TE gap above band 2 of a square photonic crystal of round holes, with plane group p4mm

Light in the plane of an infinite crystal obeys −∇·(∇H/ε) = (2πν)² H, for the field perpendicular to the plane, where ν is 1 over the vacuum wavelength. The cell is spanned by perpendicular vectors of length 1. With centres in fractional coordinates, ε = 1 in a disc of radius 0.45 centred at (1/2, 1/2); and ε = 16 elsewhere. Bound max ν₂(k) and min ν₃(k) over the Brillouin zone.

Bounds, including that on |k|, are rounded outwards (lower ones down, upper ones up). So are the percentages that bound gap/midgap, which come from the printed bounds on ν.

Wave vectors are listed in the reciprocal basis, so exp(2πi G·r) is periodic for integers G = (h, j), and |G|² = h² + j². The discs fill f = π×0.45² ≈ 0.63617 of the cell. So 1/ε has mean 0.6589 and Fourier coefficients (15/16) × f F S, where F = 2J₁(x)/x at x = 2π|G| × radius, and S is the mean of exp(−2πi G·r) over the centres. These are the first few, with each entry calculated from unrounded values:

G | G² | x | F | S | coefficient
(1, 0) | 1 | 2.83 | 0.283 | −1 | −0.1690
(1, 1) | 2 | 4.00 | −0.033 | 1 | −0.0195
(2, 0) | 4 | 5.65 | −0.116 | 1 | −0.0694
(2, 1) | 5 | 6.32 | −0.064 | −1 | 0.0382
(2, 2) | 8 | 8.00 | 0.059 | 1 | 0.0349
(3, 0) | 9 | 8.48 | 0.064 | −1 | −0.0384
(3, 1) | 10 | 8.94 | 0.056 | 1 | 0.0336

Write [g] for a function's matrix in the kept plane waves. Ritz's method, with [1/ε], gives upper bounds. By Cauchy–Schwarz, multiplication by a positive g is at least the operator that is [1/g]⁻¹ on those waves and 0 on the rest. Apply that to g = 1/ε − 1/c, with a constant c > 16. The omitted waves then decouple and see ε = c. So replacing [1/ε] by 1/c + [1/g]⁻¹ gives lower bounds, so long as each omitted wave has |k + G|² ≥ cν².

For example, at k = (1/2, 0) keep the two waves with |k + G|² = 0.25, the next having 1.25. The better standing wave puts 0.63617 − 0.18024 of its squared gradient in the discs, so its Ritz value is ν² ≈ 0.25×(0.45593/1 + 0.54407/16), and ν₁ ≤ 0.350. For ν = 0.154, c ≈ 52.707, and the replacement's smaller eigenvalue is 1/c + 1/(0.45593×1.01934 + 0.54407×22.9741) ≈ 0.096108, at least ν²/|k|² ≈ 0.094864. So ν₁ ≥ 0.154 there.

Symmetry and time reversal leave 1/8 of the zone, a triangle with corners Γ = (0, 0), X = (1/2, 0) and M = (1/2, 1/2). There |k| ≤ 0.7072, so c = (least omitted |G| − 0.7072)²/0.52², rounded down, serves up to ν = 0.52. The usual inverse rule, [ε]⁻¹, is the limit c → ∞, which has no such guarantee. Where a coarse search puts the edges:

waves | next G² | c | ν₂ at Γ | ν₃ at M | ν₃ by the inverse rule | time
21 | 8 | 16.6 | [0.300, 0.509] | [0.340, 0.525] | 0.437 | 3 ms
61 | 20 | 52.4 | [0.355, 0.406] | [0.434, 0.491] | 0.441 | 5 ms
193 | 64 | 196 | [0.359, 0.382] | [0.443, 0.470] | 0.444 | 29 ms
593 | 193 | 642 | [0.360, 0.373] | [0.445, 0.461] | 0.446 | 0.4 s

With 593 waves, the symmetry points and corners have:

k | vacuum ν² | ν₂ | ν₃
Γ | 0, 1 (×4) | [0.360, 0.373] | [0.476, 0.495]
X | 1/4 (×2), 5/4 (×4) | [0.301, 0.313] | [0.488, 0.509]
M | 1/2 (×4) | [0.312, 0.326] | [0.445, 0.461]

The quadratic form is convex in k. So on a triangle, the top Ritz value in the centre's two lowest states is greatest at a corner, and bounds ν₂ from above. Five triangles give ν₂ ≤ 0.381:

corners | its ν there
Γ, (1/8, 0), (1/8, 1/8) | 0.378, 0.369, 0.367
(1/8, 0), (1/4, 0), (1/8, 1/8) | 0.368, 0.355, 0.368
(1/8, 1/8), (1/4, 0), (1/4, 1/4) | 0.366, 0.359, 0.348
(1/4, 0), X, (1/4, 1/4) | 0.354, 0.317, 0.363
(1/4, 1/4), X, M | 0.359, 0.322, 0.381

For ν₃, take the lower-bound form, replace it by its tangent in k at the centre, and add a large penalty, of rank two, on its own two lowest states there. The least eigenvalue is then at most ν₃², and concave in k, so it's least at a corner. Five triangles give ν₃ ≥ 0.433:

corners | its ν there
Γ, X, (1/4, 1/4) | 0.435, 0.465, 0.446
(1/4, 1/4), X, (1/2, 1/4) | 0.433, 0.483, 0.457
(1/4, 1/4), (1/2, 1/4), (3/8, 3/8) | 0.454, 0.449, 0.445
(3/8, 3/8), (1/2, 1/4), (1/2, 3/8) | 0.440, 0.458, 0.448
(3/8, 3/8), (1/2, 3/8), M | 0.446, 0.447, 0.434

Now bisect the worst cell repeatedly, each half keeping its parent's bound if that is better.

triangles | max ν₂ ≤ | min ν₃ ≥ | gap/midgap ≥ | time
1 + 1 | 0.445 | 0.287 | not proved | 0.3 s
5 + 5 | 0.381 | 0.433 | 12.7% | 1.6 s
20 + 20 | 0.373 | 0.445 | 17.6% | 6.4 s

So 0.373 < ν < 0.445 has no TE mode. Conversely ν₂ ≥ 0.360 at Γ and ν₃ ≤ 0.461 at M, which encloses both edges and limits the ratio to 24.7%. Before rounding, the cutoff's uncertainty in those two levels makes up nearly all of the enclosures' combined width. Those two Ritz states hold 93% and 51% of their electric energy where ε = 16.

TM modes fill this gap: band 4 runs from below 0.352 at Γ to above 0.456 at M and band 5 runs from below 0.379 at Γ to above 0.491 at M.

With 293 waves and other sizes:

radius | max ν₂ | min ν₃
0.39 | [0.312, 0.322] | [0.362, 0.383]
0.43 | [0.340, 0.356] | [0.416, 0.438]
0.47 | [0.383, 0.405] | [0.471, 0.493]

Raising ε anywhere lowers every frequency, so 0.405 < ν < 0.416 stays free of TE modes even if each radius errs independently by up to 0.02.